Weighted cluster bounds for the t–J model on a chain with triangles and four sites per cell at n = 7/8

Spin-½ electrons move on an infinite one-dimensional lattice with sites A, B, C and D in each cell, and the operators c are projected so that no site is doubly occupied. Each cell's bonds, with the far end's cell offset in brackets, are of three types:
  α: A–B, A–C, B–C
  β: A–D, B–D, C–D
  γ: D–D(1)
Coordination numbers are 3 for A, B and C, and 5 for D.

  H = Σ_bonds [−t T_ij + J(S_i·S_j − (1/4) n_i n_j)],

with T_ij = Σ_σ (c†_iσ c_jσ + h.c.), n_i = n_i↑ + n_i↓ and S_i the spin at i. Here t = 1 and J = 1. There are n = 7/8 electrons per site, or 7/2 per cell, and e is the ground-state energy per site. How well do clusters of 2 to 10 sites bound e from below?

Bounds are rounded outwards (lower ones down, upper ones up), and a tiny safety margin can shift even round values. Unless stated otherwise, gaps and percentages come from the printed numbers.

Single bonds. First write H as a sum of two-site operators h.
  α, 3 per cell (1 = A, 2 = B): h = −T_12 + S_1·S_2 − 0.25 n_1 n_2. With N = 0 to 2 electrons the lowest levels are 0, −1 and −1.
  β, 3 per cell (1 = A, 2 = D): the same h as α.
  γ, 1 per cell (1 = D, 2 = D): the same h as α.
The minima add, so e ≥ [3 × (−1) + 3 × (−1) − 1]/4 = −1.7500.

Upper bounds come from trial states. Uncorrelated sites, filled at random, have energy −343/1024. A Fermi sea with one fixed spin direction on each site in a quadrupled cell (hardly any net spin, densities that differ by up to 0.67 on equivalent sites) gives e ≤ −0.65624. Matrix-product states of bond dimension 16, 40 and 100 give e ≤ −0.96426, −0.96477 and −0.96478. A gap is the distance from a lower bound to −0.96478, relative to the energy −343/1024 + 0.96478 ≈ 0.62982 gained over the uncorrelated sites.

Anderson's clusters. Averaging a ground state over the lattice's symmetries keeps its energy and gives equivalent terms equal means. The equivalent sites are A ~ B ~ C. So if a cluster operator h has the same total coefficient, for each type of term, as one cell of H − μ Σ n_i, then 4e − 3.5μ = ⟨h⟩, which is at least the lowest level λ of h over all sectors of particle number and Sᶻ. Each bound has its own best μ, and a cluster's means refer to a mixture of the lowest states of h with the right density. Several clusters (I, II, …) may share h, and then their λ add. In equal sharing, each of them counts once for every symmetric copy that it has per cell. The table gives the lower bound on e when each total is shared equally, and when the shares are optimized. Sites are named by position, so B1 is site B of cell 1.
row | sites | shape | bonds | largest sector | equal weights | optimized | gap | seconds
(a) | A0 B0 D0; A0 D0 D1 | triangle; path | 1α 2β; 1β 1γ | 6 | −1.59420 | −1.40127 | 69% | <0.1
(b) | A0 B0 D0 D1 | triangle, one dangling site | 1α 2β 1γ | 12 | −1.38264 | −1.36519 | 64% | <0.1
(c) | A0 B0 C0 D0 D1 | four triangles, one dangling site | 3α 3β 1γ | 30 | −1.01734 | −1.00944 | 7.1% | <0.1
(d) | A0 B0 C0 D0 A1 D1 | four triangles, two dangling sites | 3α 4β 1γ | 90 | −1.11474 | −1.00882 | 7.0% | 0.1
(e) | D0 A1 B1 C1 D1 D2 | four triangles, two dangling sites | 3α 3β 2γ | 90 | −1.00108 | −0.98828 | 3.7% | <0.1
(f) | A0 B0 C0 D0 A1 B1 D1 | five triangles | 4α 5β 1γ | 210 | −1.11296 | −1.00770 | 6.8% | 0.3
(g) | A0 D0 A1 B1 C1 D1 D2 | four triangles, three dangling sites | 3α 4β 2γ | 210 | −1.11156 | −0.98698 | 3.5% | 0.4
(h) | A0 B0 C0 D0 A1 B1 C1 D1 | eight triangles | 6α 6β 1γ | 560 | −1.00219 | −1.00219 | 5.9% | 0.2
(i) | A0 B0 C0 D0 A1 B1 C1 D1 D2 | eight triangles, one dangling site | 6α 6β 2γ | 1680 | −0.99603 | −0.98187 | 2.7% | 2
(j) | A0 B0 C0 D0 A1 B1 C1 D1 A2 D2 | eight triangles, two dangling sites | 6α 7β 2γ | 4200 | −1.04848 | −0.98117 | 2.6% | 4
(k) | D0 A1 B1 C1 D1 A2 B2 C2 D2 D3 | eight triangles, two dangling sites | 6α 6β 3γ | 4200 | −0.99008 | −0.97463 | 1.6% | 3
With equal weights (d), (f), (g), (h) and (j) each lose to some smaller cluster. Optimized, (e) with 6 sites beats every equal-weight row. At equal size, optimized (g) beats (f) despite having fewer bonds.

Number the sites as listed, from 1. Row (a) has bonds α 12, β 13 23 in I and β 12, γ 23 in II. Its optimized weights, at μ = 1.7, round to
  h on I = −3 T_12 − 1.15(T_13 + T_23)/2 + 3 S_1·S_2 + 3.16(S_1·S_3 + S_2·S_3)/2 − 0.75 n_1 n_2 − 0.46(n_1 n_3 + n_2 n_3)/2 − 3.25(n_1 + n_2)/2 − 0.53 n_3.
  h on II = −1.85 T_12 − T_23 − 0.16 S_1·S_2 + S_2·S_3 − 0.29 n_1 n_2 − 0.25 n_2 n_3 − 1.85 n_1 − 1.29 n_2 + 0.12 n_3.
With 0, 1, 2, … electrons the lowest levels are about 0.00, −4.78, −7.239, −7.240 on I; 0.00, −3.56, −4.317, −4.314 on II. The proved minima give e ≥ [−7.24001 − 4.31705 + 1.7 × 3.5]/4 ≥ −1.40177. A separate certificate, not shown, has less rounded coefficients, and its own minima over all particle numbers give −1.40127.

Row (d) has bonds α 12 13 23, β 14 24 34 56, γ 46. Its optimized weights, at μ = 1.07, round to
  h = −3(T_12 + T_13 + T_23)/3 − 2.94(T_14 + T_24 + T_34)/3 − 0.06 T_56 − T_46 + 3(S_1·S_2 + S_1·S_3 + S_2·S_3)/3 + 3(S_1·S_4 + S_2·S_4 + S_3·S_4)/3 + S_4·S_6 − 0.75(n_1 n_2 + n_1 n_3 + n_2 n_3)/3 − 0.62(n_1 n_4 + n_2 n_4 + n_3 n_4)/3 − 0.13 n_5 n_6 − 0.25 n_4 n_6 − 3.31(n_1 + n_2 + n_3)/3 + 0.1 n_5 − 1.04 n_4 − 0.03 n_6.
The levels are about 0.00, −4.12, −7.26, −7.782, −7.781, −7.782, −7.780. The proved minimum gives e ≥ [−7.78181 + 1.07 × 3.5]/4 ≥ −1.00921. A separate certificate with less rounded coefficients gives −1.00882.

Row (e) has bonds α 23 24 34, β 25 35 45, γ 15 56. Its optimized weights, at μ = 1.13, round to
  h = −3(T_23 + T_24 + T_34)/3 − 3(T_25 + T_35 + T_45)/3 − (T_15 + T_56)/2 + 3(S_2·S_3 + S_2·S_4 + S_3·S_4)/3 + 3(S_2·S_5 + S_3·S_5 + S_4·S_5)/3 + (S_1·S_5 + S_5·S_6)/2 − 0.75(n_2 n_3 + n_2 n_4 + n_3 n_4)/3 − 0.75(n_2 n_5 + n_3 n_5 + n_4 n_5)/3 − 0.25(n_1 n_5 + n_5 n_6)/2 − 3.39(n_2 + n_3 + n_4)/3 + 0.03(n_1 + n_6)/2 − 1.16 n_5.
The levels are about 0.00, −4.17, −7.34, −7.69, −7.904, −7.883, −7.910. The proved minimum gives e ≥ [−7.91039 + 1.13 × 3.5]/4 ≥ −0.98885. A separate certificate with less rounded coefficients gives −0.98828.

Row (i) has bonds α 12 13 23 56 57 67, β 14 24 34 58 68 78, γ 48 89. In its certificate, at μ = 1.09, h is the sum over rows of the coefficient times the average of the operators.
operators | equal share | mean at equal shares (uncertified) | optimized coefficient, rounded
T_ij on α bonds, total −3:
  T_12, T_13, T_23 | 1/2 | 0.24 | −2.65
  T_56, T_57, T_67 | 1/2 | 0.24 | −0.35
T_ij on β bonds, total −3:
  T_14, T_24, T_34 | 1/2 | 0.16 | −2.6
  T_58, T_68, T_78 | 1/2 | 0.05 | −0.4
T_ij on γ bonds, total −1:
  T_48 | 1/2 | 0.19 | −0.63
  T_89 | 1/2 | 0.07 | −0.37
S_i·S_j on α bonds, total 3:
  S_1·S_2, S_1·S_3, S_2·S_3 | 1/2 | −0.22 | 2.01
  S_5·S_6, S_5·S_7, S_6·S_7 | 1/2 | −0.24 | 0.99
n_i n_j on α bonds, total −0.75:
  n_1 n_2, n_1 n_3, n_2 n_3 | 1/2 | 0.73 | −0.73
  n_5 n_6, n_5 n_7, n_6 n_7 | 1/2 | 0.75 | −0.02
S_i·S_j on β bonds, total 3:
  S_1·S_4, S_2·S_4, S_3·S_4 | 1/2 | −0.17 | 0.39
  S_5·S_8, S_6·S_8, S_7·S_8 | 1/2 | −0.11 | 2.61
n_i n_j on β bonds, total −0.75:
  n_1 n_4, n_2 n_4, n_3 n_4 | 1/2 | 0.75 | −0.4
  n_5 n_8, n_6 n_8, n_7 n_8 | 1/2 | 0.83 | −0.35
S_i·S_j on γ bonds, total 1:
  S_4·S_8 | 1/2 | −0.17 | 0.57
  S_8·S_9 | 1/2 | −0.49 | 0.43
n_i n_j on γ bonds, total −0.25:
  n_4 n_8 | 1/2 | 0.79 | −0.33
  n_8 n_9 | 1/2 | 0.92 | 0.08
n_i on A, B and C, total −3.27:
  n_1, n_2, n_3 | 1/2 | 0.85 | −3.5
  n_5, n_6, n_7 | 1/2 | 0.87 | 0.23
n_i on D, total −1.09:
  n_4 | 1/3 | 0.85 | −0.93
  n_8 | 1/3 | 0.94 | 0
  n_9 | 1/3 | 0.98 | −0.16
The levels are about 0.00, −3.76, −6.30, −6.99, −7.68, −7.733, −7.738, −7.743, −7.742, −7.745. The proved minimum gives e ≥ [−7.74485 + 1.09 × 3.5]/4 ≥ −0.98247. A separate certificate with less rounded coefficients gives −0.98187. Equal weights let ⟨S_4·S_8⟩ exceed ⟨S_8·S_9⟩ by 0.32, and the optimum brings both to about −0.27.

Reweighting (i) gains 0.01416, or 45% of its gap at equal weights. By the unrounded bounds of separate runs, reweighting only S_i·S_j gives 73% of that gain, only n_i n_j gives 40%, only n_i gives 39% and only T_ij gives 28%. Reweighting all but S_i·S_j gives 49%, all but n_i n_j gives over 99%, all but n_i gives over 99% and all but T_ij gives 99%.

The gap 0.01709 of (i) splits among the terms of H by the difference of their uncertified means:
term | coefficient per site | mean in the bound | in the best trial state | part of the gap
T_ij on α bonds | −0.75 | 0.24168 | 0.16878 | 0.0547
T_ij on β bonds | −0.75 | 0.08764 | 0.15588 | −0.0512
T_ij on γ bonds | −0.25 | 0.17573 | 0.19024 | −0.0036
S_i·S_j on α bonds | 0.75 | −0.23760 | −0.22302 | 0.0109
n_i n_j on α bonds | −0.1875 | 0.74179 | 0.79183 | −0.0094
S_i·S_j on β bonds | 0.75 | −0.13965 | −0.17992 | −0.0302
n_i n_j on β bonds | −0.1875 | 0.80403 | 0.77323 | 0.0058
S_i·S_j on γ bonds | 0.25 | −0.26660 | −0.13276 | 0.0335
n_i n_j on γ bonds | −0.0625 | 0.82422 | 0.71805 | 0.0066

Result: −0.97463 ≤ e ≤ −0.96478, a gap of 1.6%. The lower bound comes from row (k), by a separate certificate that is not shown. The best mean-field energy found, −0.65624, is too high by 0.30854 to 0.31839.